Building the Kantorovich potential of six electrons on 13 sites of a triangular lattice

A finite lattice model has six electrons, at most one per site. Along two unit vectors at 60°, the sites are A (2,0), B (5,0), C (6,0), D (1,1), E (3,1), F (4,1), G (5,1), H (0,2), J (2,2), K (4,2), L (5,2), M (1,3), P (0,5). The gate-screened pair energy 100(1/r − 1/√(r² + 4)) is rounded to w = 55, 20, 15, 8, 6, 4, 3, 3, 2, 2, 1, 1, 1 at squared distances r² = 1, 3, 4, 7, 9, 12, 13, 16, 19, 21, 25, 28, 31. The mean occupations are ρ = A 0.7, B 0.5, C 0.3, D 0.7, E 0.35, F 0.15, G 0.25, H 0.65, J 0.6, K 0.25, L 0.2, M 0.7, P 0.65. A plan is a mixture of configurations (lists of occupied sites) with these means, and V is the least mean repulsion of any plan. No quantum state with these occupations has less.

The pair energies are
  B  C  D  E  F  G  H  J  K  L  M  P
A 6  3 55 20  8  3 15 15  4  2  8  2
B   55  3 20 55 55  2  8 20 15  3  1
C       2  8 20 55  1  4 15 20  2  1
D         15  6  3 55 20  3  2 15  3
E            55 15  8 55 20  8 15  3
F               55  3 20 55 20  8  3
G                   2  8 55 55  4  2
H                     15  3  1 20  6
J                        15  6 55  8
K                           55  8  3
L                               3  2
M                                 20

Given any potential u on the sites, call a configuration's repulsion minus its sum of u its net energy. If c is the lowest of the 1716 net energies, averaging gives V ≥ c + Σ u_i ρ_i. Start from the Hartree potential Σ_{j≠i} w_ij ρ_j, rounded: u = A 78, B 69, C 63, D 109, E 106, F 116, G 97, H 82, J 112, K 78, L 57, M 87, P 30. The lowest is ACFHJP, with c = 124 − 78 − 63 − 116 − 82 − 112 − 30 = −357, so V ≥ −357 + 494.85 = 137.85.

If every lowest configuration has at most k electrons in a set S, but ρ(S) > k, raising u on S by δ gains δ(ρ(S) − k), until a fuller configuration ties. Each step scans many sets for an S with a large gain. It lists the configurations that are lowest, then one that ties with them soonest and its present net energy.
1. S = ABDJM has ρ = 3.2 but gets 2 from ACFHJP. ACFHJM has 3 there, at 197 − 78 − 63 − 116 − 82 − 112 − 87 = −341, so δ = 16. Now u = (94, 85, 63, 125, 106, 116, 97, 82, 128, 78, 57, 103, 30), c = −389, V ≥ 157.05.
2. S = BDGHJKMP has ρ = 4.3 but gets 3 from ACFHJM, ACFHJP, CDFJLM. ABDJKM has 5 there, at 238 − 94 − 85 − 125 − 128 − 78 − 103 = −375, so δ = 14/2 = 7. Now u = (94, 92, 63, 132, 106, 116, 104, 89, 135, 85, 57, 110, 37), c = −410, V ≥ 166.15.
3. S = ABCDEHJMP has ρ = 5.15 but gets at most 5 from ABDJKM, ACFHJM, ACFHJP, AFGHJP, BDEKMP, CDFJLM. ABDEMP has 6 there, at 189 − 94 − 92 − 132 − 106 − 110 − 37 = −382, so δ = 28. Now u = (122, 120, 91, 160, 134, 116, 104, 117, 163, 85, 57, 138, 65), c = −550, V ≥ 170.35.
4. S = ACDGHKLMP has ρ = 4.4 but gets 4 from ABDEMP, ABDJKM, ACFHJM, ACFHJP, BDEKMP. ADEGMP has 5 there, at 183 − 122 − 160 − 134 − 104 − 138 − 65 = −540, so δ = 10. Now u = (132, 120, 101, 170, 134, 116, 114, 127, 163, 95, 67, 148, 75), c = −590, V ≥ 174.35.
5. S = BCDGHL has ρ = 2.6 but gets 2 from ABDEMP, ABDJKM, ACFHJM, ACFHJP, ADEGMP, BDEKMP, CDEKMP. ABDGJM has 3 there, at 261 − 132 − 120 − 170 − 114 − 163 − 148 = −586, so δ = 4. Now u = (132, 124, 105, 174, 134, 116, 118, 131, 163, 95, 71, 148, 75), c = −598, V ≥ 176.75.
6. S = ADH has ρ = 2.05 but gets at most 2 from ABDEMP, ABDGJM, ABDJKM, ACFHJM, ACFHJP, ADEGMP, BDEKMP, BDELMP, CDEKMP. ABDHJP has 3 there, at 214 − 132 − 124 − 174 − 131 − 163 − 75 = −585, so δ = 13. Now u = (145, 124, 105, 187, 134, 116, 118, 144, 163, 95, 71, 148, 75), c = −624, V ≥ 177.4.
7. S = BCGHKLMP has ρ = 3.5 but gets 3 from ABDEMP, ABDGJM, ABDHJP, ABDJKM, ACDFHM, ACFHJM, ACFHJP, ADEGMP. ABDHKM has 4 there, at 220 − 145 − 124 − 187 − 144 − 95 − 148 = −623, so δ = 1. Now u = (145, 125, 106, 187, 134, 116, 119, 145, 163, 96, 72, 149, 76), c = −627, V ≥ 177.9.
8. S = JLMP has ρ = 2.15 but gets at most 2 from 15 configurations. ABDJLM has 3 there, at 216 − 145 − 125 − 187 − 163 − 72 − 149 = −625, so δ = 2. Now u = (145, 125, 106, 187, 134, 116, 119, 145, 165, 96, 74, 151, 78), c = −631, V ≥ 178.2.
9. S = ACDHKLMP has ρ = 4.15 but gets at most 4 from ABDEMP, ABDGJM, ABDHJP, ABDJKM, ABDJLM, ABGHJM, ABHJKP, ABHJLM, ACFHJM, ACFHJP, ADEGMP, BDEHLM, BDEHMP, BDHJKP. ABDHKM has 5 there, at 220 − 145 − 125 − 187 − 145 − 96 − 151 = −629, so δ = 2. Now u = (147, 125, 108, 189, 134, 116, 119, 147, 165, 98, 76, 153, 80), c = −639, V ≥ 178.5.
10. S = BCG has ρ = 1.05 but gets 1 from 16 configurations. ABDGJM has 2 there, at 261 − 147 − 125 − 189 − 119 − 165 − 153 = −637, so δ = 2. Now u = (147, 127, 110, 189, 134, 116, 121, 147, 165, 98, 76, 153, 80), c = −641, V ≥ 178.6.
11. S = CDGHJLMP has ρ = 4.05 but gets at most 4 from 18 configurations. CDFHJP has 5 there, at 167 − 110 − 189 − 116 − 147 − 165 − 80 = −640, so δ = 1. Now u = (147, 127, 111, 190, 134, 116, 122, 148, 166, 98, 77, 154, 81), c = −645, V ≥ 178.65.

The lowest configurations can now be mixed into ρ, and such a plan attains the bound:
probability | configuration | repulsion | sum of u
0.25 | BDHJKP | 165 | 810
0.2 | ABHJLM | 174 | 819
0.2 | ADEGMP | 183 | 828
0.15 | ACDEMP | 172 | 817
0.05 | ABGHJM | 219 | 864
0.05 | ACDFHM | 221 | 866
0.05 | ACFHJM | 197 | 842
0.05 | CDFHJP | 167 | 812
Hence V = 0.25·165 + 0.2·174 + 0.2·183 + 0.15·172 + 0.05·219 + 0.05·221 + 0.05·197 + 0.05·167 = 178.65, which is 69.01 below the mean field, Σ_{i<j} w_ij ρ_i ρ_j ≈ 247.66. Relative to that 69.01, the gap was 59% initially, 12% after step 3, 1.8% after step 6, 0.22% after step 9 and 0.072% after step 10.

Since c doesn't depend on ρ, the same u is a tangent bound for every other density:
charge moved | tangent bound | exact | an optimal plan
0.1 from A to P | 178.65 − 0.1·66 = 172.05 | 172.85 | 0.2 ABHJLM + 0.2 ADEGMP + 0.2 BDHJKP + 0.1 CDEHMP + 0.05 ABDJMP + 0.05 ABGHJM + 0.05 ACDFMP + 0.05 ACFHJP + 0.05 CDEKMP + 0.05 CDFHJP
0.1 from F to E | 178.65 + 0.1·18 = 180.45 | 181.4 | 0.2 ABHJLM + 0.2 ADEGMP + 0.2 BDHJKP + 0.15 ACDEMP + 0.05 ABDHJP + 0.05 ABGHJM + 0.05 ACFHJM + 0.05 CDEHJP + 0.05 CDEHKM
0.15 from L to G | 178.65 + 0.15·45 = 185.4 | 185.4 | 0.25 BDHJKP + 0.2 ABGHJM + 0.2 ADEGMP + 0.15 ACDEMP + 0.05 ABHJLM + 0.05 ACDFHM + 0.05 ACFHJM + 0.05 CDFHJP
0.2 from L to A | 178.65 + 0.2·70 = 192.65 | 192.9 | 0.2 ABDHJP + 0.2 ADEGMP + 0.15 ACDEMP + 0.15 ACFHJM + 0.1 ABHJKM + 0.1 BDHJKP + 0.05 ABDHKM + 0.05 ABGHJM